Rotational levels of ²⁸Si¹³⁰Te up to J = 80

For the ¹Σ⁺ state of ²⁸Si¹³⁰Te, let ρ = r/(2.295 Å) > 0 be the scaled bond length and z = 1 − 1/ρ. At rotational quantum number J, in cm⁻¹,

H_J = 0.139(−d²/dρ² + J(J + 1)/ρ²) + V, V = 412200z² − 452000z³ − 714000z⁴ − 338000z⁵ + 29000000z⁶.

The constant B = 0.139 belongs to the reduced mass 23.019 u. V was fitted to CCSD(T)/def2-TZVPP energies from 2.06 to 2.60 Å (rms error 2 cm⁻¹ about its unrounded minimum) and made to keep a single well outside that range; the rounded numbers define H_J.

Bound the lowest eigenvalue E(J) for J ≤ 80, and the rotational constant B₀ = 0.139⟨1/ρ²⟩ of the J = 0 state. All claims are about this model, not about experiment.

Bounds, including the coefficients of linear ones, the range of B₀'s percentage change and any figure marked "at least", are rounded outwards (lower ones down, upper ones up). Gaps and percentages come from the printed numbers.

By Sturm's theorem V ≥ 335900z² for all z < 1. The right side is Kratzer's potential, 335900/ρ² − 671800/ρ + 335900. Its 1/ρ² term joins the centrifugal one, leaving a Coulomb problem at any J. With g = 335900/0.139 = 2416546.76 and n = ½ + √(g + (J + ½)²),

E(J) ≥ 335900·(1 − g/n²).

At J = 0, n = 1555.024690 and E ≥ 216.0; at J = 80, n = 1557.107533 and E ≥ 1113.4. The curve 337000(z − 0.0004)² − 1, also under V and with its own g = 2424460.43, gives a lower bound β on the next level when n is raised by 1.

Trial functions ρ^p exp(−bρ) have rational moments. For J = 0 take p = 1719.8 and b = 1718, so that (3439.6 − k)⟨zᵏ⁺¹⟩ = (3.6 − 2k)⟨zᵏ⟩ + k⟨zᵏ⁻¹⟩ and ⟨z⟩ = 0.00105, ⟨z²⟩ = 0.0002913030, ⟨z³⟩ = 5.750×10⁻⁷, ⟨z⁴⟩ = 2.539×10⁻⁷, ⟨z⁵⟩ = 3.44×10⁻¹⁰ and ⟨z⁶⟩ = 3.69×10⁻¹⁰. The kinetic energy is 0.139·1718²/3438.6 = 119.3107 and ⟨V⟩ = 120.0751 − 0.2599 − 0.1813 − 0.0001 + 0.0107. The sum ε, rounded up below, is an upper bound, and with the variance σ² Temple's lower bound is ε − σ²/(β − ε).

J | Kratzer's bound | p | b | ε | σ² | β | Temple's bound
0 | 216.0 | 1719.8 | 1718 | 238.956 | 30.2 | 646.8 | 238.881
20 | 274.3 | 1719.1 | 1717 | 297.221 | 30.3 | 705 | 297.145
40 | 443.5 | 1717.8 | 1715 | 466.372 | 30.5 | 873.8 | 466.296
60 | 723.4 | 1716.95 | 1713 | 746.135 | 30.5 | 1152.9 | 746.059
80 | 1113.4 | 1715.6 | 1710 | 1136.053 | 30.7 | 1541.8 | 1135.977

At J = 80 the gap between the bounds, relative to the rotational energy 897.1, is 2.5% with Kratzer's curve (300 ms) and 0.0085% with Temple's (70 ms, given β). Mixing in the powers ρ^(p−2) to ρ^(p+2) gives [1136.031151, 1136.031168], or 1.9×10⁻⁶% (3 ms, given β, p and b), and with ρ^(p−4) to ρ^(p+4) the gap is 1.1×10⁻⁷% (7 ms). Those nine functions give 238.933974 ≤ E(0) ≤ 238.933975, 297.198807 ≤ E(20) ≤ 297.198808, 466.350237 ≤ E(40) ≤ 466.350238, 746.112995 ≤ E(60) ≤ 746.112996 and 1136.031164 ≤ E(80) ≤ 1136.031165.

H_J is linear in λ = J(J + 1), so E is a minimum of linear functions and concave in λ. It lies above the chord from λ = 0 to 6480, and below the line given by the J = 0 trial function, whose ⟨1/ρ²⟩ is 3436²/(3439.6·3438.6). For all 81 values of J at once,

238.933 + 0.13844λ ≤ E(J) ≤ 238.956 + 0.13875λ.

At J = 40 (λ = 1640) this reads 465.9746 ≤ E ≤ 466.506. The chord loses 0.38 there, against 23 for Kratzer's curve.

B₀ is the slope at λ = 0, so it lies between the slopes of the chords on either side. The operator is just as well defined for the unphysical λ = ±¼. Thirteen functions give E ≥ 238.8992885123 at λ = −¼, E ≤ 238.9339748978 at 0 and E ≥ 238.9686612773 at ¼, so 0.138745518 ≤ B₀ ≤ 0.138745542. Zero-point motion thus changes the rotational constant of ²⁸Si¹³⁰Te by −0.1831% to −0.1830%. Dunham's first-order estimate, with ω = 2√(0.139·412200) and a₁ = −452000/412200 − 2, is B + 3B²(1 + a₁)/ω = 0.138746157, too high by at least 6.1×10⁻⁷.

Concavity also makes the rigid rotor E(0) + B₀λ an upper bound. Its certified excess, beside the usual centrifugal estimate (0.139²/412200)λ², is:

J | excess | estimate
20 | [0.008283, 0.008296] | 0.0082684
40 | [0.126385, 0.126427] | 0.126069
60 | [0.629573, 0.629664] | 0.62789
80 | [1.97376, 1.97393] | 1.96821

At J = 80 the estimate is too low by at least 0.0055.

Gaps and ratios use the printed bounds unless stated. Intermediate decimals and uncertified values are each rounded from full precision.